NH₂⁷⁺ as an unsymmetric line: a lower bound from the local energy of a Jastrow function, built term by term from a shortlist

Two electrons move around these fixed nuclei, with positions (x, y, z) in bohr:
  1: charge 7 at (0, 0, 0)
  2: charge 1 at (0, 0, 0.36)
  3: charge 1 at (0, 0, −0.504)
E is the ground-state energy. In atomic units, without the constant repulsion between the nuclei, H = −∇²/2 + V, where ∇ acts on the coordinates of both electrons, u is the distance between them, and V is 1/u plus the sum over electrons and nuclei of −(charge)/(distance). Write Δ for ∇².
A variational calculation with many Gaussians gives −54.176, a little above E (computed). The task is to prove a lower bound without a basis set.

Terms that are alike share a coefficient, and are written as sums:
  Σ is over all the nuclei
  Σ_A is over nucleus 1
  Σ_B is over nucleus 2
  Σ_C is over nucleus 3
  Σ_K is over the pair (1, 2), 0.36 apart
  Σ_L is over the pair (1, 3), 0.50 apart
  Σ_M is over the pair (2, 3), 0.86 apart
Inside a sum, a is an electron's distance from the first nucleus and b from the second. So |∇a| = 1 and Δa = 2/a, and c = ∇a·∇b is the cosine of the angle between the directions to the two nuclei. Also r² = x² + y² + z². A term for one electron stands for its sum over both.
Terms for both electrons depend on u and, inside a sum, on the electrons' distances a₁ and a₂ from the nucleus, on Hylleraas's coordinates s = a₁ + a₂ and t = a₁ − a₂, and on the scalar product h of their positions measured from it. In those terms p = a₁a₂, and c is instead h/p, the cosine of the angle between the electrons. Then
  |∇s|² = 2, |∇t|² = 2, |∇u|² = 2, |∇h|² = (s² + t²)/2, ∇s·∇t = 0, ∇s·∇u = s(1 − c)/u, ∇s·∇h = sc, ∇t·∇u = t(1 + c)/u, ∇t·∇h = −tc, ∇u·∇h = −u, Δs = 2s/p, Δt = −2t/p, Δu = 4/u, Δh = 0.
They may also use w = z/(0.05 + r²), with a subscript for the electron.

The local energy of φ = exp(−S) is
  W = Hφ/φ = V + ΔS/2 − |∇S|²/2.
For any state ψ, integration by parts gives ⟨ψ|H − W|ψ⟩ = ∫|∇ψ − ψ∇φ/φ|²/2 ≥ 0, so E ≥ inf W (Barta's inequality). Here S must be finite inside the region. It may have cusps, but no kink across a surface, which would add a delta function to W. W is concave in the coefficients of S, so optimizing them is a convex problem with one constraint for each configuration, and only a few constraints are active. Adding a multiple of f to S changes W at the rate Δf/2 − ∇S·∇f. It can raise the best bound by at most its coefficient times the sum of these rates, weighted by the active constraints' Lagrange multipliers. Limits are for ε → 0⁺. Where W diverges, the constraint is that its leading coefficient is not negative, and the rates are those of that coefficient. The rates use the printed coefficients. Multipliers and optimized values are only computed. The multipliers add up to 1, apart from those where W diverges, and negligible ones are left out. “Proved” means that W ≥ the bound was verified for all configurations by interval arithmetic on boxes, with 1/r as a coordinate far away, and with each pole bounded through its coefficient. In six dimensions that is costly, so only the last S is proved. To keep it affordable, the optimization holds the coefficient of each pole at a nucleus above 0.084, and that of 1/u above 0.15. The proved bound is rounded down, and the gaps and the final percentage come from the printed energies.

Start with S = α Σ_A(a) + β Σ_B(a) + γ Σ_C(a), a product of orbitals on all the nuclei. W's poles at the nuclei must not be negative, so α ≥ 7, β ≥ 1 and γ ≥ 1. But far away all the ∇a are parallel, so |∇S|² tends to at least 162, and the best bound is only −81. S needs each cusp only near its own nucleus.

The first new term comes from a scan of logarithms and reciprocals of sums over the nuclei, with constants sized from the charges and the variational calculation. Every candidate in turn is added, with all the coefficients roughly optimized, and one is picked by how much of the gap to the computed E it closes, with a penalty for its length. The other candidates shown are sampled afterwards, favouring those that gain, but leaving out any that beat it or nearly tie.

Round 1. About 140 candidates are tried for a term δf, including these:
  f = ln(Σ_A(exp(−15a)) + Σ_B(exp(−15a)) + 5 Σ_C(exp(−15a))).
  f = ln(5 Σ_A(exp(−4a)) + Σ_B(exp(−4a)) + Σ_C(exp(−4a))).
  f = ln(Σ_A(exp(−15a)) + Σ_B(exp(−15a)) + 2 Σ_C(exp(−15a))).
With all the coefficients optimized again:
  f | best δ | bound
  ln(Σ_A(exp(−15a)) + Σ_B(exp(−15a)) + 5 Σ_C(exp(−15a))) | −0.060 | −60.3
  ln(5 Σ_A(exp(−4a)) + Σ_B(exp(−4a)) + Σ_C(exp(−4a))) | −0.62 | −56.7
  ln(Σ_A(exp(−15a)) + Σ_B(exp(−15a)) + 2 Σ_C(exp(−15a))) | −0.060 | −60.2
Keep ln(5 Σ_A(exp(−4a)) + Σ_B(exp(−4a)) + Σ_C(exp(−4a))), so that S = α Σ_A(a) + β Σ_B(a) + γ Σ_C(a) + δ ln(5 Σ_A(exp(−4a)) + Σ_B(exp(−4a)) + Σ_C(exp(−4a))).
Refined further, the optimum has δ ≈ −0.632, γ ≈ −0.0756, β ≈ −0.0558 and α ≈ 4.73, and before rounding gives inf W ≈ −56.66 (computed), which leaves a gap of 2.5 to the computed E.
At the optimum, the active constraints are:
  (1) electron 1 at (−0.16, 0, 0.14), 0.21 from nucleus 1; electron 2 at (0.18, 0, −0.15), 0.23 from nucleus 1; u ≈ 0.45: multiplier 1
  (2) electron 1 at (ε, 0, 0), on nucleus 1; electron 2 at (−0.2, 0, −1.7), 1.2 from nucleus 3; u ≈ 1.7: εW → α − 3.72δ − 7 (to three digits), multiplier 4.7
  (3) electron 1 at (ε, 0, 0.36), on nucleus 2; electron 2 at (0.22, 0, −0.26), 0.33 from nucleus 3; u ≈ 0.66: εW → β − 1.8δ − 1 (to three digits), multiplier 0.056

Later terms often gain nothing until others are there, so a larger search, which is not shown, first makes a shortlist. From about 310 simple terms, sized in the same way, it adds many to S, picking each to reduce the mean square of W's shortfall below a goal near the computed E. It then drops the least useful of them until 10 are left, and repeats the adding and dropping twice more.
The later rounds go back to the S of round 1, and only decide in what order to add these terms, and when to stop. Each optimizes roughly with every unused one, then fully with the three that look best, and keeps the best of those. Their pairs are tried too, and the best pair is kept instead if it does clearly better and none of the three gains much alone. Only then are the pairs shown, without near-ties. A few other terms are drawn at random for comparison. They are never kept, and are left out if they nearly tie with the best of the three, or beat it.

Round 2. The shortlist has 10 candidates for a term ηf, and these look best:
  f = u/(0.2 + u), Δf = 4/(u(0.2 + u)) − 8/(0.2 + u)² + 4u/(0.2 + u)³.
  f = Σ_A(u²/(0.3 + s + u)²), Δf = Σ_A(12/(0.3 + s + u)² − 8s(1 − c)/(0.3 + s + u)³ − 24u/(0.3 + s + u)³ − 4su²/(p(0.3 + s + u)³) + 12su(1 − c)/(0.3 + s + u)⁴ + 24u²/(0.3 + s + u)⁴).
  f = ln(0.2 + u), Δf = 4/(u(0.2 + u)) − 2/(0.2 + u)².
Others, for comparison:
  f = Σ_K((a − b)⁴), Δf = Σ_K(8(a − b)³/a − 8(a − b)³/b + 24(1 − c)(a − b)²).
  f = Σ(u³/(0.3 + s)³), Δf = Σ(24u/(0.3 + s)³ − 18su(1 − c)/(0.3 + s)⁴ − 6su³/(p(0.3 + s)⁴) + 24u³/(0.3 + s)⁵).
With all the coefficients optimized again:
  f | rates at (1), (2), (3) | weighted sum | best η | bound
  u/(0.2 + u) | −5.9, 0, 0 | −5.9 | −0.085 | −56.16
  Σ_A(u²/(0.3 + s + u)²) | −3.0, −0.11, 0 | −3.5 | −0.29 | −55.92
  ln(0.2 + u) | −17, 0, 0 | −17 | −0.072 | −55.67
  Σ_K((a − b)⁴) | 0.050, −0.19, −0.19 | −0.85 | −0.30 | −56.47
  Σ(u³/(0.3 + s)³) | −13, −0.92, −1.0 | −17 | −0.045 | −56.17
Keep ln(0.2 + u), so that S = α Σ_A(a) + β Σ_B(a) + γ Σ_C(a) + δ ln(5 Σ_A(exp(−4a)) + Σ_B(exp(−4a)) + Σ_C(exp(−4a))) + η ln(0.2 + u).
Refined further, the optimum has η ≈ −0.0727, δ ≈ −0.658, γ ≈ −0.117, β ≈ −0.104 and α ≈ 4.63, and before rounding gives inf W ≈ −55.67 (computed), which leaves a gap of 1.5.
At the optimum, the active constraints are:
  (1) electron 1 at (0.07, 0, −0.05), 0.086 from nucleus 1; electron 2 at (0.45, 0, −0.17), 0.48 from nucleus 1; u ≈ 0.40: multiplier 0.45
  (2) electron 1 at (0.06, 0, 0.07), 0.092 from nucleus 1; electron 2 at (0.46, 0, 0.2), 0.49 from nucleus 2; u ≈ 0.42: multiplier 0.32
  (3) electron 1 at (0, 0, 0.17), 0.17 from nucleus 1; electron 2 at (0, 0, −0.19), 0.19 from nucleus 1; u ≈ 0.36: multiplier 0.23
  (4) electron 1 at (ε, 0, 0), on nucleus 1; electron 2 at (0.35, 0, −0.19), 0.40 from nucleus 1; u ≈ 0.40: εW → α − 3.72δ − 7 (to three digits), multiplier 0.99
  (5) electron 1 at (ε, 0, 0.36), on nucleus 2; electron 2 at (0.22, 0, −0.26), 0.33 from nucleus 3; u ≈ 0.66: εW → β − 1.8δ − 1 (to three digits), multiplier 0.27

Round 3. The shortlist has nine candidates for a term ζf, and these look best:
  f = Σ_A(t²/(0.5 + u)²), Δf = Σ_A(4/(0.5 + u)² − 4t²/(p(0.5 + u)²) − 8t²(2 + c)/(u(0.5 + u)³) + 12t²/(0.5 + u)⁴).
  f = Σ_A(t²/(1 + s)), Δf = Σ_A(4/(1 + s) − 4t²/(p(1 + s)) − 2st²/(p(1 + s)²) + 4t²/(1 + s)³).
  f = Σ_M(ab/(0.5 + a + b)), Δf = Σ_M(2a/(b(0.5 + a + b)) + 2b/(a(0.5 + a + b)) + 2c/(0.5 + a + b) − 2a(2 + c)/(0.5 + a + b)² − 2b(2 + c)/(0.5 + a + b)² + 4ab(1 + c)/(0.5 + a + b)³).
Others, for comparison:
  f = Σ(u³/(1 + s)³), Δf = Σ(24u/(1 + s)³ − 18su(1 − c)/(1 + s)⁴ − 6su³/(p(1 + s)⁴) + 24u³/(1 + s)⁵).
  f = 1/Σ(1/(0.1 + a)), for which, with m for the sum, ∇m = Σ((−1/(0.1 + a)²)∇a), Δm = Σ(2/(0.1 + a)³ − 2/(a(0.1 + a)²)) and Δf = 2|∇m|²/m³ − Δm/m².
With all the coefficients optimized again:
  f | rates at (1), (2), (3), (4), (5) | weighted sum | best ζ | bound
  Σ_A(t²/(0.5 + u)²) | −11, −10, 2.7, −0.99, 0 | −8.5 | −0.052 | −55.38
  Σ_A(t²/(1 + s)) | −3.3, −3.1, 1.4, −0.65, 0 | −2.8 | −0.17 | −55.54
  Σ_M(ab/(0.5 + a + b)) | −1.9, −0.60, 5.5, 0, 0.63 | 0.39 | 0.43 | −55.60
  Σ(u³/(1 + s)³) | 2.4, 2.2, −1.1, −0.050, −0.11 | 1.5 | 0.063 | −55.61
  1/Σ(1/(0.1 + a)) | −0.62, −0.91, 0.086, 0.52, 0.57 | 0.12 | no gain (meaning under about 1% of what is left to gain)
Keep Σ_A(t²/(0.5 + u)²), so that S = α Σ_A(a) + β Σ_B(a) + γ Σ_C(a) + δ ln(5 Σ_A(exp(−4a)) + Σ_B(exp(−4a)) + Σ_C(exp(−4a))) + η ln(0.2 + u) + ζ Σ_A(t²/(0.5 + u)²).
Refined further, the optimum has ζ ≈ −0.0541, η ≈ −0.085, δ ≈ −0.656, γ ≈ −0.0907, β ≈ −0.0727 and α ≈ 4.64, and before rounding gives inf W ≈ −55.38 (computed), which leaves a gap of 1.2.
At the optimum, the active constraints are:
  (1) electron 1 at (−0.13, 0, 0.15), 0.20 from nucleus 1; electron 2 at (0.17, 0, −0.16), 0.23 from nucleus 1; u ≈ 0.43: multiplier 0.68
  (2) electron 1 at (0.06, 0, −0.11), 0.13 from nucleus 1; electron 2 at (0.56, 0, −0.13), 0.57 from nucleus 1; u ≈ 0.50: multiplier 0.18
  (3) electron 1 at (0.07, 0, 0.11), 0.13 from nucleus 1; electron 2 at (0.61, 0, 0.01), 0.61 from nucleus 1; u ≈ 0.55: multiplier 0.14
  (4) electron 1 at (ε, 0, 0), on nucleus 1; electron 2 at (1/ε, 0, −0.1/ε), far away: εW → α − 3.72δ − 7 (to three digits), multiplier 4.2
  (5) electron 1 at (0.01, 0, 0.12), 0.12 from nucleus 1; electron 2 at (0.01 − 0.3ε, 0.9ε, 0.12 + 0.3ε), 0.12 from nucleus 1; u → 0: εW → 10.1η + 1.01 (to three digits), multiplier 1.1

Round 4. The shortlist has eight candidates for a term κf, and these look best:
  f = ln(Σ_A(exp(−8a)) + 0.5 Σ_B(exp(−8a)) + Σ_C(exp(−8a))).
  f = Σ_K(1/(0.01 + ab)), Δf = Σ_K(−2a/(b(0.01 + ab)²) − 2b/(a(0.01 + ab)²) − 2c/(0.01 + ab)² + 2a²/(0.01 + ab)³ + 2b²/(0.01 + ab)³ + 4abc/(0.01 + ab)³).
  f = u/(0.2 + u).
Others, for comparison:
  f = Σ_M(a/(a + b)), Δf = Σ_M(2/(a(a + b)) − 2(2 + c)/(a + b)² − 2a/(b(a + b)²) + 4a(1 + c)/(a + b)³).
  f = Σ_B(√(0.03 + a²)), Δf = Σ_B(3/√(0.03 + a²) − a²/((0.03 + a²)√(0.03 + a²))).
  f = ln(Σ_A(exp(−4a)) + 0.5 Σ_B(exp(−4a)) + Σ_C(exp(−4a))).
With all the coefficients optimized again:
  f | rates at (1), (2), (3), (4), (5) | weighted sum | best κ | bound
  ln(Σ_A(exp(−8a)) + 0.5 Σ_B(exp(−8a)) + Σ_C(exp(−8a))) | 37, 40, 42, −7.6, 0 | 6.3 | 0.047 | −55.16
  Σ_K(1/(0.01 + ab)) | 510, 930, 190, −3600, 0 | −15000 | −0.000023 | −55.09
  u/(0.2 + u) | −6.0, −0.77, −1.1, 0, 10 | 6.6 | 0.033 | −55.18
  Σ_M(a/(a + b)) | 1.1, −7.7, 7.7, 0, 0 | 0.44 | no gain
  Σ_B(√(0.03 + a²)) | 1.48, −8.59, 3.00, 0, 0 | −0.12 | no gain
  ln(Σ_A(exp(−4a)) + 0.5 Σ_B(exp(−4a)) + Σ_C(exp(−4a))) | 10, 16, 18, −3.2, 0 | −1.2 | −0.070 | −55.34
Keep Σ_K(1/(0.01 + ab)), so that S = α Σ_A(a) + β Σ_B(a) + γ Σ_C(a) + δ ln(5 Σ_A(exp(−4a)) + Σ_B(exp(−4a)) + Σ_C(exp(−4a))) + η ln(0.2 + u) + ζ Σ_A(t²/(0.5 + u)²) + κ Σ_K(1/(0.01 + ab)).
Refined further, the optimum has κ ≈ −0.0000224, ζ ≈ −0.067, η ≈ −0.085, δ ≈ −0.581, γ ≈ −0.0572, β ≈ −0.041 and α ≈ 4.84, and before rounding gives inf W ≈ −55.09 (computed), which leaves a gap of 0.91.
At the optimum, the active constraints with the largest multipliers, apart from those where W diverges, are:
  (1) electron 1 at (−0.1, 0, 0.17), 0.20 from nucleus 1; electron 2 at (0.13, 0, −0.17), 0.21 from nucleus 1; u ≈ 0.41: multiplier 0.546
  (2) electron 1 at (0, 0, −0.046), 0.046 from nucleus 1; electron 2 at (0.14/ε, 0, 0.99/ε), far away: multiplier 0.26
  (3) electron 1 at (0.05, 0, 0.1), 0.11 from nucleus 1; electron 2 at (0.56, 0, 0), 0.56 from nucleus 1; u ≈ 0.52: multiplier 0.13
  (4) electron 1 at (0.06, 0, 0.06), 0.085 from nucleus 1; electron 2 at (0.31, 0, 0.21), 0.34 from nucleus 2; u ≈ 0.29: multiplier 0.06

Round 5. The shortlist has seven candidates for a term νf, and these look best:
  f = Σ_A(t²/(1 + s)).
  f = Σ_M(ab/(0.5 + a + b)).
  f = ln(Σ_A(exp(−8a)) + 0.5 Σ_B(exp(−8a)) + Σ_C(exp(−8a))).
Others, for comparison:
  f = Σ_B(1/(0.2 + s)), Δf = Σ_B(4/(0.2 + s)³ − 2s/(p(0.2 + s)²)).
  f = ln(Σ_A(exp(−15a)) + 10 Σ_B(exp(−15a)) + Σ_C(exp(−15a))).
  f = Σ_L((a − b)²), Δf = Σ_L(12 − 4a/b − 4b/a − 4c).
  f = ln(0.7 Σ_A(exp(−15a)) + Σ_B(exp(−15a)) + Σ_C(exp(−15a))).
With all the coefficients optimized again:
  f | best ν | bound
  Σ_A(t²/(1 + s)) | −0.026 | −54.85
  Σ_M(ab/(0.5 + a + b)) | 0.26 | −55.01
  ln(Σ_A(exp(−8a)) + 0.5 Σ_B(exp(−8a)) + Σ_C(exp(−8a))) | 0.037 | −54.94
  Σ_B(1/(0.2 + s)) | −0.0092 | −55.08
  ln(Σ_A(exp(−15a)) + 10 Σ_B(exp(−15a)) + Σ_C(exp(−15a))) | −0.00077 | −55.08
  Σ_L((a − b)²) | no gain
  ln(0.7 Σ_A(exp(−15a)) + Σ_B(exp(−15a)) + Σ_C(exp(−15a))) | 0.0024 | −55.06
Keep Σ_A(t²/(1 + s)), so that S = α Σ_A(a) + β Σ_B(a) + γ Σ_C(a) + δ ln(5 Σ_A(exp(−4a)) + Σ_B(exp(−4a)) + Σ_C(exp(−4a))) + η ln(0.2 + u) + ζ Σ_A(t²/(0.5 + u)²) + κ Σ_K(1/(0.01 + ab)) + ν Σ_A(t²/(1 + s)).
Refined further, the optimum has ν ≈ −0.0264, κ ≈ −0.0000452, ζ ≈ −0.109, η ≈ −0.0844, δ ≈ −0.559, γ ≈ −0.0109, β ≈ 0.00992 and α ≈ 4.84, and before rounding gives inf W ≈ −54.85 (computed), which leaves a gap of 0.67.

Round 6. The shortlist has six candidates for a term τf, and these look best:
  f = u/(0.2 + u).
  f = ln(Σ_A(exp(−8a)) + 0.5 Σ_B(exp(−8a)) + Σ_C(exp(−8a))).
  f = Σ_A(u²/(0.3 + s + u)²).
Others, for comparison:
  f = ln(Σ_A(exp(−6a)) + 10 Σ_B(exp(−6a)) + Σ_C(exp(−6a))).
  f = Σ_K(b/(0.5 + a)), Δf = Σ_K(2/(b(0.5 + a)) − 2b/(a(0.5 + a)²) − 2c/(0.5 + a)² + 2b/(0.5 + a)³).
  f = Σ_B(u³/(1 + s)³), Δf = Σ_B(24u/(1 + s)³ − 18su(1 − c)/(1 + s)⁴ − 6su³/(p(1 + s)⁴) + 24u³/(1 + s)⁵).
  f = z/(0.03 + r²)², Δf = 24r²z/(0.03 + r²)⁴ − 20z/(0.03 + r²)³.
With all the coefficients optimized again:
  f | best τ | bound
  u/(0.2 + u) | 0.037 | −54.74
  ln(Σ_A(exp(−8a)) + 0.5 Σ_B(exp(−8a)) + Σ_C(exp(−8a))) | 0.026 | −54.79
  Σ_A(u²/(0.3 + s + u)²) | −0.053 | −54.82
  ln(Σ_A(exp(−6a)) + 10 Σ_B(exp(−6a)) + Σ_C(exp(−6a))) | no gain
  Σ_K(b/(0.5 + a)) | −0.013 | −54.84
  Σ_B(u³/(1 + s)³) | −0.20 | −54.81
  z/(0.03 + r²)² | 0.000010 | −54.84
Keep u/(0.2 + u), so that S = α Σ_A(a) + β Σ_B(a) + γ Σ_C(a) + δ ln(5 Σ_A(exp(−4a)) + Σ_B(exp(−4a)) + Σ_C(exp(−4a))) + η ln(0.2 + u) + ζ Σ_A(t²/(0.5 + u)²) + κ Σ_K(1/(0.01 + ab)) + ν Σ_A(t²/(1 + s)) + τu/(0.2 + u).
Refined further, the optimum has τ ≈ 0.0369, ν ≈ −0.0374, κ ≈ −0.0000429, ζ ≈ −0.15, η ≈ −0.113, δ ≈ −0.552, γ ≈ −0.00677, β ≈ 0.0181 and α ≈ 4.87, and before rounding gives inf W ≈ −54.74 (computed), which leaves a gap of 0.56.
At the optimum, the active constraints with the largest multipliers, apart from those where W diverges, are:
  (1) electron 1 at (0.095, 0, −0.058), 0.11 from nucleus 1; electron 2 at (0.192, 0, 0.166), 0.25 from nucleus 1; u ≈ 0.24: multiplier 0.33
  (2) electron 1 at (0.18, 0, 0.09), 0.20 from nucleus 1; electron 2 at (−0.18, 0, 0.09), 0.20 from nucleus 1; u ≈ 0.36: multiplier 0.23
  (3) electron 1 at (0.03, 0, −0.04), 0.050 from nucleus 1; electron 2 at (0.11, 0, −0.12), 0.16 from nucleus 1; u ≈ 0.11: multiplier 0.15
  (4) electron 1 at (0.16, 0, −0.09), 0.18 from nucleus 1; electron 2 at (−0.17, 0, 0.13), 0.21 from nucleus 1; u ≈ 0.40: multiplier 0.15

Round 7. The shortlist has five candidates for a term ξf, and these look best:
  f = Σ_L(b/(0.2 + a)), Δf = Σ_L(2/(b(0.2 + a)) − 2b/(a(0.2 + a)²) − 2c/(0.2 + a)² + 2b/(0.2 + a)³).
  f = ln(Σ_A(exp(−8a)) + 0.5 Σ_B(exp(−8a)) + Σ_C(exp(−8a))).
  f = Σ_A(u²/(0.3 + s + u)²).
Others, for comparison:
  f = z²/√(0.01 + r²), Δf = −7z²/((0.01 + r²)√(0.01 + r²)) + 3r²z²/((0.01 + r²)²√(0.01 + r²)) + 2/√(0.01 + r²).
  f = ln(Σ_A(exp(−6a)) + 5 Σ_B(exp(−6a)) + Σ_C(exp(−6a))).
With all the coefficients optimized again:
  f | best ξ | bound
  Σ_L(b/(0.2 + a)) | 0.0059 | −54.696
  ln(Σ_A(exp(−8a)) + 0.5 Σ_B(exp(−8a)) + Σ_C(exp(−8a))) | 0.024 | −54.701
  Σ_A(u²/(0.3 + s + u)²) | 0.14 | −54.699
  z²/√(0.01 + r²) | no gain
  ln(Σ_A(exp(−6a)) + 5 Σ_B(exp(−6a)) + Σ_C(exp(−6a))) | no gain
Some pairs, as ξf + θg:
  f | g | best ξ, θ | bound
  Σ_L(b/(0.2 + a)) | Σ_A(u²/(0.3 + s + u)²) | 0.0093, 0.18 | −54.61
  Σ_A(u²/(0.3 + s + u)²) | ln(Σ_A(exp(−8a)) + 0.5 Σ_B(exp(−8a)) + Σ_C(exp(−8a))) | 0.12, 0.025 | −54.66
  Σ_L(b/(0.2 + a)) | ln(Σ_A(exp(−8a)) + 0.5 Σ_B(exp(−8a)) + Σ_C(exp(−8a))) | 0.0058, 0.025 | −54.64
Keep Σ_L(b/(0.2 + a)) and Σ_A(u²/(0.3 + s + u)²), so that S = α Σ_A(a) + β Σ_B(a) + γ Σ_C(a) + δ ln(5 Σ_A(exp(−4a)) + Σ_B(exp(−4a)) + Σ_C(exp(−4a))) + η ln(0.2 + u) + ζ Σ_A(t²/(0.5 + u)²) + κ Σ_K(1/(0.01 + ab)) + ν Σ_A(t²/(1 + s)) + τu/(0.2 + u) + ξ Σ_L(b/(0.2 + a)) + θ Σ_A(u²/(0.3 + s + u)²).
Refined further, the optimum has θ ≈ 0.18, ξ ≈ 0.00905, τ ≈ 0.105, ν ≈ −0.052, κ ≈ −0.0000583, ζ ≈ −0.157, η ≈ −0.185, δ ≈ −0.544, γ ≈ −0.0404, β ≈ 0.0197 and α ≈ 4.96, and before rounding gives inf W ≈ −54.61 (computed), which leaves a gap of 0.43.
At the optimum, the active constraints with the largest multipliers, apart from those where W diverges, are:
  (1) electron 1 at (0.12, 0, 0.1), 0.16 from nucleus 1; electron 2 at (−0.13, 0, −0.13), 0.18 from nucleus 1; u ≈ 0.34: multiplier 0.46
  (2) electron 1 at (−0.16, 0, −0.08), 0.18 from nucleus 1; electron 2 at (5.6, 0, 2.1), 5.9 from nucleus 2; u ≈ 6.2: multiplier 0.19
  (3) electron 1 at (0.11, 0, −0.01), 0.11 from nucleus 1; electron 2 at (0.21, 0, −0.15), 0.26 from nucleus 1; u ≈ 0.17: multiplier 0.17
  (4) electron 1 at (0.029, 0, 0.027), 0.040 from nucleus 1; electron 2 at (0.11, 0, 0.116), 0.16 from nucleus 1; u ≈ 0.12: multiplier 0.11

Round 8. The shortlist has three candidates for a term ωf:
  f = Σ_A(ln(0.2 + s)), Δf = Σ_A(2s/(p(0.2 + s)) − 2/(0.2 + s)²).
  f = Σ_M(ab/(0.5 + a + b)).
  f = ln(Σ_A(exp(−8a)) + 0.5 Σ_B(exp(−8a)) + Σ_C(exp(−8a))).
Others, for comparison:
  f = Σ_K(ln(0.1 + (a − b)²)), Δf = Σ_K(4(a − b)/(a(0.1 + (a − b)²)) − 4(a − b)/(b(0.1 + (a − b)²)) + 4(1 − c)/(0.1 + (a − b)²) + 8(a − b)²(c − 1)/(0.1 + (a − b)²)²).
  f = (w₁ − w₂)²/(0.5 + u).
With all the coefficients optimized again:
  f | best ω | bound
  Σ_A(ln(0.2 + s)) | 0.018 | −54.59
  Σ_M(ab/(0.5 + a + b)) | no gain
  ln(Σ_A(exp(−8a)) + 0.5 Σ_B(exp(−8a)) + Σ_C(exp(−8a))) | 0.024 | −54.55
  Σ_K(ln(0.1 + (a − b)²)) | no gain
  (w₁ − w₂)²/(0.5 + u) | no gain
Keep ln(Σ_A(exp(−8a)) + 0.5 Σ_B(exp(−8a)) + Σ_C(exp(−8a))), so that S = α Σ_A(a) + β Σ_B(a) + γ Σ_C(a) + δ ln(5 Σ_A(exp(−4a)) + Σ_B(exp(−4a)) + Σ_C(exp(−4a))) + η ln(0.2 + u) + ζ Σ_A(t²/(0.5 + u)²) + κ Σ_K(1/(0.01 + ab)) + ν Σ_A(t²/(1 + s)) + τu/(0.2 + u) + ξ Σ_L(b/(0.2 + a)) + θ Σ_A(u²/(0.3 + s + u)²) + ω ln(Σ_A(exp(−8a)) + 0.5 Σ_B(exp(−8a)) + Σ_C(exp(−8a))).
Refined further, the optimum has ω ≈ 0.0242, θ ≈ 0.194, ξ ≈ 0.0107, τ ≈ 0.103, ν ≈ −0.042, κ ≈ −0.0000572, ζ ≈ −0.157, η ≈ −0.187, δ ≈ −0.656, γ ≈ −0.0698, β ≈ −0.0118 and α ≈ 4.76, and before rounding gives inf W ≈ −54.55 (computed), which leaves a gap of 0.37.

Round 9. The shortlist has two candidates for a term σf:
  f = Σ_M(ab/(0.5 + a + b)).
  f = Σ_A(ln(0.2 + s)).
Another, for comparison:
  f = Σ_A(u²/(1 + s + u)²), Δf = Σ_A(12/(1 + s + u)² − 8s(1 − c)/(1 + s + u)³ − 24u/(1 + s + u)³ − 4su²/(p(1 + s + u)³) + 12su(1 − c)/(1 + s + u)⁴ + 24u²/(1 + s + u)⁴).
With all the coefficients optimized again:
  f | best σ | bound
  Σ_M(ab/(0.5 + a + b)) | −0.13 | −54.53
  Σ_A(ln(0.2 + s)) | no gain
  Σ_A(u²/(1 + s + u)²) | no gain
One pair, as σf + λg:
  f | g | best σ, λ | bound
  Σ_M(ab/(0.5 + a + b)) | Σ_A(ln(0.2 + s)) | −0.62, 0.074 | −54.44
Keep Σ_M(ab/(0.5 + a + b)) and Σ_A(ln(0.2 + s)), so that S = α Σ_A(a) + β Σ_B(a) + γ Σ_C(a) + δ ln(5 Σ_A(exp(−4a)) + Σ_B(exp(−4a)) + Σ_C(exp(−4a))) + η ln(0.2 + u) + ζ Σ_A(t²/(0.5 + u)²) + κ Σ_K(1/(0.01 + ab)) + ν Σ_A(t²/(1 + s)) + τu/(0.2 + u) + ξ Σ_L(b/(0.2 + a)) + θ Σ_A(u²/(0.3 + s + u)²) + ω ln(Σ_A(exp(−8a)) + 0.5 Σ_B(exp(−8a)) + Σ_C(exp(−8a))) + σ Σ_M(ab/(0.5 + a + b)) + λ Σ_A(ln(0.2 + s)).
Refined further, the optimum has λ ≈ 0.0736, σ ≈ −0.614, ω ≈ 0.0199, θ ≈ 0.161, ξ ≈ 0.0055, τ ≈ 0.0914, ν ≈ −0.114, κ ≈ −0.0000234, ζ ≈ −0.187, η ≈ −0.176, δ ≈ −0.678, γ ≈ 0.219, β ≈ 0.328 and α ≈ 4.36, and before rounding gives inf W ≈ −54.436 (computed), which leaves a gap of 0.26.

With the coefficients rounded one at a time, optimizing the rest again, and with room left for the interval arithmetic,
  S = 4.372 Σ_A(a) + 0.317 Σ_B(a) + 0.212 Σ_C(a) − 0.677 ln(5 Σ_A(exp(−4a)) + Σ_B(exp(−4a)) + Σ_C(exp(−4a))) − 0.1749 ln(0.2 + u) − 0.18 Σ_A(t²/(0.5 + u)²) − 0.000023 Σ_K(1/(0.01 + ab)) − 0.11 Σ_A(t²/(1 + s)) + 0.09u/(0.2 + u) + 0.005 Σ_L(b/(0.2 + a)) + 0.16 Σ_A(u²/(0.3 + s + u)²) + 0.02 ln(Σ_A(exp(−8a)) + 0.5 Σ_B(exp(−8a)) + Σ_C(exp(−8a))) − 0.6 Σ_M(ab/(0.5 + a + b)) + 0.07 Σ_A(ln(0.2 + s))
is proved to give E ≥ −54.46. Without the electrons' repulsion the energy would be −58.43 (computed), so the bound recovers about 93% of what the repulsion adds.